Sums of squares for the XXZ chain with second-neighbour Ising bonds

Each site n ∈ ℤ has a spin ½, with Pauli matrices Xₙ, Yₙ, Zₙ, and

H = Σₙ [XₙXₙ₊₁ + YₙYₙ₊₁ + 1.5 ZₙZₙ₊₁ − 0.5 ZₙZₙ₊₂].

Bound the ground-state energy per site, e, by writing H as a constant plus squares.

Bounds are rounded outwards (lower ones down, upper ones up), but values after ≈ are rounded to the nearest. Gaps come from the printed numbers, unless stated otherwise.

Term by term, e ≥ −4. Anticommuting terms do better: (X₁X₂ + 1.5Z₂Z₃)² = 3.25 and (Y₁Y₂ − 0.5Z₁Z₃)² = 1.25, so e ≥ −√3.25 − √1.25 ≥ −2.921.

A square A†A has a nonnegative mean, and a Pauli string's lies in [−1, 1]. Write ≃ for equality once summed over translates.
A = 6 + 2Y₁Y₂ + 3Z₁Z₂ + 3X₂X₃ − Z₁Z₃ has A†A = 59 − 12X₁X₂ + 24Y₁Y₂ + 36Z₁Z₂ + 36X₂X₃ − 6Z₂Z₃ − 12Z₁Z₃ ≃ 59 + 24X₁X₂ + 24Y₁Y₂ + 30Z₁Z₂ − 12Z₁Z₃.
The summand of H is then ≃ (1/24) A†A − 59/24 + (1/4) Z₁Z₂, so e ≥ −59/24 − 1/4 = −65/24 ≈ −2.7083.

A better choice:
B = 11 + 6Y₁Y₂ + 6X₂X₃ − 7Z₁Z₃ has B†B = 242 + 132Y₁Y₂ + 132X₂X₃ − 154Z₁Z₃ ≃ 242 + 132X₁X₂ + 132Y₁Y₂ − 154Z₁Z₃.
C = 11 + 10Z₁Z₂ + 3X₂X₃ + 3Y₂Y₃ + Z₁Z₃ has C†C = 240 + 220Z₁Z₂ + 66X₂X₃ + 66Y₂Y₃ + 2Z₂Z₃ + 22Z₁Z₃ ≃ 240 + 66X₁X₂ + 66Y₁Y₂ + 222Z₁Z₂ + 22Z₁Z₃.
The summand of H is then ≃ 0.0042 B†B + 0.00676 C†C − 2.6388 − 0.00056 X₁X₂ − 0.00056 Y₁Y₂ − 0.00072 Z₁Z₂ − 0.00192 Z₁Z₃, so e ≥ −2.6388 − 0.00056 − 0.00056 − 0.00072 − 0.00192 = −2.64256.

A better choice:
D = 2 − 3X₂X₃ − 3Y₂Y₃ + 10Z₂Z₃ + Z₃Z₄ − 5X₁X₃ − 5Y₁Y₃ + 3Z₁Z₃ + 4Z₃Z₅ has D†D = 198 + 30X₁X₂ + 30Y₁Y₂ + 60Z₁Z₂ + 48X₂X₃ + 48Y₂Y₃ + 22Z₂Z₃ + 4Z₃Z₄ + 8Z₄Z₅ + 10X₁X₃ + 10Y₁Y₃ − 38Z₁Z₃ + 20Z₂Z₄ + 16Z₃Z₅ + 6Z₁Z₄ + 80Z₂Z₅ + 24Z₁Z₅ ≃ 198 + 78X₁X₂ + 78Y₁Y₂ + 94Z₁Z₂ + 10X₁X₃ + 10Y₁Y₃ − 2Z₁Z₃ + 86Z₁Z₄ + 24Z₁Z₅.
E = 1 − 2X₂X₃ − 2Y₂Y₃ + 7Z₂Z₃ + 2X₃X₄ + 2Y₃Y₄ − 5Z₃Z₄ + 3Z₁Z₃ + Z₂Z₄ − 3Z₃Z₅ has E†E = 110 + 42Z₁Z₂ + 24X₂X₃ + 24Y₂Y₃ − 4Z₂Z₃ + 24X₃X₄ + 24Y₃Y₄ − 4Z₃Z₄ + 30Z₄Z₅ + 6Z₁Z₃ − 8X₂X₄ − 8Y₂Y₄ − 68Z₂Z₄ − 6Z₃Z₅ − 30Z₁Z₄ − 42Z₂Z₅ − 18Z₁Z₅ + 6Z₁Z₂Z₃Z₄ − 6Z₂Z₃Z₄Z₅ ≃ 110 + 48X₁X₂ + 48Y₁Y₂ + 64Z₁Z₂ − 8X₁X₃ − 8Y₁Y₃ − 68Z₁Z₃ − 72Z₁Z₄ − 18Z₁Z₅.
F = 1 + Z₁Z₂ + Z₂Z₃ + Z₁Z₃ has F†F = 4 + 4Z₁Z₂ + 4Z₂Z₃ + 4Z₁Z₃ ≃ 4 + 8Z₁Z₂ + 4Z₁Z₃.
The summand of H is then ≃ 0.00734 D†D + 0.0089 E†E + 0.03 F†F − 2.55232 + 0.00028 X₁X₂ + 0.00028 Y₁Y₂ + 0.00044 Z₁Z₂ − 0.0022 X₁X₃ − 0.0022 Y₁Y₃ − 0.00012 Z₁Z₃ + 0.00956 Z₁Z₄ − 0.01596 Z₁Z₅, so e ≥ −2.58336, after subtracting the sizes of the leftover strings.

Matrix-product states of bond dimension χ give e ≤ −2.373 (χ = 2), −2.386 (χ = 4) and −2.387 (χ = 8 to 32). From its unrounded means, the best has ⟨D†D⟩ = 15.3, ⟨E†E⟩ = 8.0 and ⟨F†F⟩ = 0.028. With their weights these contribute 0.112 + 0.071 + 0.001 = 0.184 to its excess of about 0.196 over −2.58336, and the leftover strings the rest. The best product state found has −2.000, which puts the correlation energy at about 0.387. Gaps to −2.387 below are fractions of that.

A semidefinite program finds the best squares built from all strings, of limited length, in a window of sites, with leftover terms of H bounded by their size:

most factors | most sites spanned | window | strings | e ≥ | gap | time
1 | 1 | 4 | 13 | −4 | 417% | 0.02 s
1 | 1 | 12 | 37 | −4 | 417% | 0.02 s
2 | 2 | 4 | 40 | −2.638 | 65% | 0.02 s
2 | 2 | 10 | 112 | −2.481 | 24% | 0.06 s
2 | 3 | 6 | 100 | −2.494 | 28% | 0.06 s
3 | 3 | 4 | 112 | −2.638 | 65% | 0.04 s
3 | 3 | 6 | 208 | −2.475 | 23% | 0.2 s
2 | 3 | 10 | 184 | −2.462 | 19% | 0.2 s
3 | 3 | 8 | 304 | −2.427 | 10% | 0.8 s
3 | 3 | 12 | 496 | −2.409 | 5.7% | 6 s
3 | 4 | 6 | 397 | −2.475 | 23% | 0.6 s
4 | 4 | 6 | 640 | −2.475 | 23% | 3 s

So −2.409 ≤ e ≤ −2.387. The lower bound comes from the row (3, 3, 12), by a separate certificate that is not printed. The row (2, 3, 10) falls from −2.462 to −2.470 when the squares may not use Xₙ anywhere, −2.470 without Yₙ, −2.469 without XₙZₙ₊₁, −2.469 without ZₙYₙ₊₁, −2.469 without YₙZₙ₊₁, −2.469 without ZₙXₙ₊₁ and −2.465 without Zₙ. Dropping ZₙZₙ₊₂ alone widens its unrounded gap by under 1%. Other strings, which it uses no more than these, were not tested.

uncertified mean | best row's optimum | trial state
XₙXₙ₊₁ | −0.404 | −0.374
YₙYₙ₊₁ | −0.404 | −0.374
ZₙZₙ₊₁ | −0.839 | −0.854
ZₙZₙ₊₂ | 0.688 | 0.716
XₙXₙ₊₂ | 0.093 | 0.077
YₙYₙ₊₂ | 0.093 | 0.077
ZₙZₙ₊₃ | −0.678 | −0.707
ZₙZₙ₊₄ | 0.666 | 0.692